Two-photon Rabi model: which of two sectors lies lower

A doublet (σz = ±1, σ₊ = σ₋† = |↑⟩⟨↓|) couples to an untruncated oscillator a. In units of a's quantum,
H = a†a + 0.25σz + 0.4(a² + a†²)(σ₊ + σ₋).
E₁ is the lowest energy among the states that H connects to |0,↓⟩ (no quanta), and E₂ the same for |1,↓⟩. Enclose E₂ − E₁.

Bounds are rounded outwards (lower ones down, upper ones up), and pivots are rounded down. Gaps come from the printed numbers.

First sector. a²σ₊ annihilates |0,↓⟩, and a†²σ₊ and a†²σ₋ alternately generate |0,↓⟩, |2,↑⟩, |4,↓⟩, |6,↑⟩, |8,↓⟩, …. In this chain d(n) = ⟨n|H|n⟩ and β(n) = ⟨n−1|H|n⟩², counting sites from 0.
|4j,↓⟩: d(2j) = 4j − 0.25, β(2j) = 0.16(4j)(4j−1).
|4j+2,↑⟩: d(2j+1) = (4j+2) + 0.25 = 4j + 2.25, β(2j+1) = 0.16(4j+2)(4j+1).
Thus d = −0.25, 2.25, 3.75, 6.25, 7.75, 10.25, 11.75, 14.25, … and β = 0, 0.32, 1.92, 4.8, 8.96, 14.4, 21.12, 29.12, ….

Second sector. a²σ₊ annihilates |1,↓⟩, and a†²σ₊ and a†²σ₋ alternately generate |1,↓⟩, |3,↑⟩, |5,↓⟩, |7,↑⟩, |9,↓⟩, ….
|4j+1,↓⟩: d(2j) = (4j+1) − 0.25 = 4j + 0.75, β(2j) = 0.16(4j+1)(4j).
|4j+3,↑⟩: d(2j+1) = (4j+3) + 0.25 = 4j + 3.25, β(2j+1) = 0.16(4j+3)(4j+2).
Thus d = 0.75, 3.25, 4.75, 7.25, 8.75, 11.25, 12.75, 15.25, … and β = 0, 0.96, 3.2, 6.72, 11.52, 17.6, 24.96, 33.6, ….

In the first sector, ψ = (50, −14, 5, −2) has Σψ² = 2725 and Σdψ² = −625 + 441 + 93.75 + 25 = −65.25, and the links subtract 2(700√0.32 + 70√1.92 + 10√4.8) ≥ 1029.7, so ⟨H⟩ ≤ (−65.25 − 1029.7)/2725 ≤ −0.401. For any weight q > 0, a link can lower the energy by at most qψ(n)² + (β/q)ψ(n−1)², by a completed square. So H ≥ diag R, with R(n) = d(n) − q(n) − β(n+1)/q(n+1) and q(0) = 0. In the second sector, q(2j) = 0.64(4j+1) and q(2j+1) = 0.64(4j+3) give, for n ≥ 1,
R(2j) = 4j + 0.75 − 0.64(4j+1) − 0.25(4j+2) = 0.44j − 0.39,
R(2j+1) = 4j + 3.25 − 0.64(4j+3) − 0.25(4j+4) = 0.44j + 0.33.
Beyond site 4, R(n) ≥ R(6) = 0.93 ≥ x = 0.262, so there the pivots of H − x, eliminated inwards by p(n) = d(n) − x − β(n+1)/p(n+1), are at least q(n). From q(5) = 7.04, rounding down:
p(4): 8.488 − 17.6/7.04 → 5.988
p(3): 6.988 − 11.52/5.988 → 5.064
p(2): 4.488 − 6.72/5.064 → 3.16
p(1): 2.988 − 3.2/3.16 → 1.975
p(0): 0.488 − 0.96/1.975 → 0.001
All are positive, so E₂ ≥ 0.262 > −0.401 ≥ E₁.

Conversely, for E₂, ψ = (50, −24, 13, −6, 2) has Σψ² = 3285 and Σdψ² = 1875 + 1872 + 802.75 + 261 + 35 = 4845.75, and the links subtract 2(1200√0.96 + 312√3.2 + 78√6.72 + 12√11.52) ≥ 3953.6, so ⟨H⟩ ≤ (4845.75 − 3953.6)/3285 ≤ 0.272. For E₁, q(2j) = 0.64(4j) and q(2j+1) = 0.64(4j+2) give
R(2j) = 4j − 0.25 − 0.64(4j) − 0.25(4j+1) = 0.44j − 0.5,
R(2j+1) = 4j + 2.25 − 0.64(4j+2) − 0.25(4j+3) = 0.44j + 0.22.
Beyond site 3, R(n) ≥ R(4) = 0.38 ≥ x = −0.407, and from q(4) = 5.12:
p(3): 6.657 − 8.96/5.12 → 4.907
p(2): 4.157 − 4.8/4.907 → 3.178
p(1): 2.657 − 1.92/3.178 → 2.052
p(0): 0.157 − 0.32/2.052 → 0.001
Hence 0.663 ≤ E₂ − E₁ ≤ 0.272 + 0.407 = 0.679.

With more digits, and the two gaps' sum relative to the splitting of about 0.670:
last site kept | E₁ | E₂ | both gaps/splitting | decided | time
1 | [−0.417, −0.372] | [0.05, 0.42] | 0.62 | yes | 6 ms
2 | [−0.410, −0.396] | [0.252, 0.317] | 0.12 | yes | 6 ms
4 | [−0.40539, −0.40451] | [0.2635, 0.2711] | 0.013 | yes | 7 ms
6 | [−0.405118, −0.405060] | [0.26514, 0.26589] | 0.0012 | yes | 8 ms
8 | [−0.4051005, −0.4050967] | [0.265314, 0.265379] | 1.0e-4 | yes | 6 ms
So 0.670410 ≤ E₂ − E₁ ≤ 0.670480 from the last row, against 1 without the coupling. The last row's upper states have ⟨a†a⟩ ≈ 0.206 and ⟨σz⟩ ≈ −0.858, against ⟨a†a⟩ ≈ 1.72 and ⟨σz⟩ ≈ −0.606 (uncertified).

With the couplings scaled by λ:
λ | E₂ − E₁
0.25 | [0.983, 0.984]
0.5 | [0.932, 0.933]
0.75 | [0.837, 0.838]
1 | [0.670, 0.671]